20 particles with the Coulomb repulsion 1/r in a periodic 2D cell

20 identical classical particles lie in a periodic cell of area 20, which is a 60° rhombus. They and their images interact by v(r) = 1/r, in a uniform neutralizing background. Enclose e₀, the least value of the energy per particle e.

Bounds, including those on the frustration, are rounded outwards (lower ones down, upper ones up) after allowing for numerical error, which can move even a round value. Gaps come from the printed bounds.

The edges are 4.806, 4.806, and the wave exp(2πik·x) with indices (n₁ n₂) has k² = q/17.321, where q = n₁² + n₂² − n₁n₂. Take Ewald's split v = s + w with s = erfc(√π r)/r, and let a hat denote the Fourier transform. Then e = b + ½ Σ s(r) + ½ Σ m ŵ(k). The first sum is over a particle's partners and images, averaged over particles, and the second over k ≠ 0, with m = |Σ exp(2πik·x)|²/400. The constant is b = [−ŝ(0) − w(0)]/2 = −2. Both sums are nonnegative, so e₀ ≥ −2.0001.

A Bravais lattice fits if its reciprocal basis has integer indices with determinant ±20. The best found are:
basis | q | first three r (partners) | ½ Σ s | ½ Σ m ŵ | e, at most
(4 0) (1 5) | 16, 21 | 0.961 (2), 1.101 (2), 1.201 (2) | 0.024064 | 0.024064 | −1.95187
(4 4) (3 −2) | 16, 19 | 0.961 (2), 1.047 (2), 1.338 (2) | 0.02561 | 0.02561 | −1.9487
(1 4) (5 0) | 13, 25 | 0.866 (2), 1.201 (2), 1.271 (2) | 0.03782 | 0.03782 | −1.9243
(2 4) (6 2) | 12, 28 | 0.832 (2), 1.271 (4), 1.665 (2) | 0.0467 | 0.0467 | −1.9066
The best of 304 numerical descents is lower by 0.00210. A particle's nearest partners average 0.1 at 0.92, 0.2 at 0.93, 0.2 at 0.97, 0.2 at 0.99, 0.8 at 1.01 and 0.8 at 1.03–1.04, and its verified energy gives e₀ ≤ −1.95397.

Following Delsarte and Yudin, move a function g(x) = Σ g_k cos(2πk·x)/20 from the first sum to the second. Both stay nonnegative if g lies below s summed over images and g_k ≥ −ŵ(k), and the bound rises by [g₀ − g(0)]/2. Linear programs find g, and Taylor bounds on boxes prove the inequality. Gaps are relative to the 0.0460 between b and the upper bound. Unused waves have g_k = 0, so their ½ Σ m ŵ is dropped, which is listed for the best trial on the same scale. The relaxed (dual) optimum can give an unused wave an impossible m ≤ −0.002, and the first with k² < 5.5 is named.
q up to | waves | lower bound | gap | dropped | violated | seconds
4 | 18 | −1.9946 | 88% | 50% | m(3 2) = −0.27 | 0.04
9 | 36 | −1.9834 | 64% | 48% | m(4 2) = −0.11 | 0.1
19 | 72 | −1.9756 | 47% | 3.5% | m(5 5) = −0.20 | 0.1
37 | 138 | −1.96051 | 14% | under 0.1% | m(7 5) = −0.15 | 0.2
57 | 210 | −1.95998 | 13% | under 0.1% | m(9 5) = −0.015 | 0.2
84 | 312 | −1.95998 | 13% | under 0.1% | m(11 6) = −0.0070 | 0.1
So −1.95998 ≤ e₀ ≤ −1.95397.

Some waves of the best certificate, with m averaged over those related by symmetry (uncertified; 0 means zero within the solvers' tolerance):
indices | number | q | k | ŵ | ŵ + g_k | m, relaxed | m, trial
(1 1) | 6 | 1 | 0.240 | 2.28 | 2.30 | 0 | 3×10⁻⁶
(2 1) | 6 | 3 | 0.416 | 0.713 | 0.715 | 0 | 0.0002
(2 2) | 6 | 4 | 0.481 | 0.475 | 0.468 | 0 | 4×10⁻⁶
(3 2) | 12 | 7 | 0.636 | 0.175 | 0.154 | 0 | 0.00082
(3 3) | 6 | 9 | 0.721 | 0.0982 | 0.0722 | 0 | 9×10⁻⁶
(4 2) | 6 | 12 | 0.832 | 0.0444 | 0.0241 | 0 | 0.0024
(4 3) | 12 | 13 | 0.866 | 0.0345 | 0.0139 | 0 | 0.0025
(4 4) | 6 | 16 | 0.961 | 0.0166 | 0.0010 | 0 | 0.061
(5 3) | 12 | 19 | 1.047 | 0.00826 | 0 | 0.24 | 0.33
(5 4) | 12 | 21 | 1.101 | 0.00525 | 0 | 0.26 | 0.028
(5 5) | 6 | 25 | 1.201 | 0.00216 | 0.0018 | 0 | 0.0023
(6 3) | 6 | 27 | 1.249 | 0.00140 | 5.7×10⁻⁵ | 0 | 0.088
(6 4) | 12 | 28 | 1.271 | 0.00113 | 0.0011 | 0 | 0.030
Over all waves, and from unrounded values, the trial's ½ Σ (ŵ + g_k) m is 47% of the gap, with 13% from (3 2), and its pairs' s − g is the rest.

The infinite triangular crystal has e = −1.960516. This cell provably frustrates it, by between 0.00053 and 0.0066 per particle.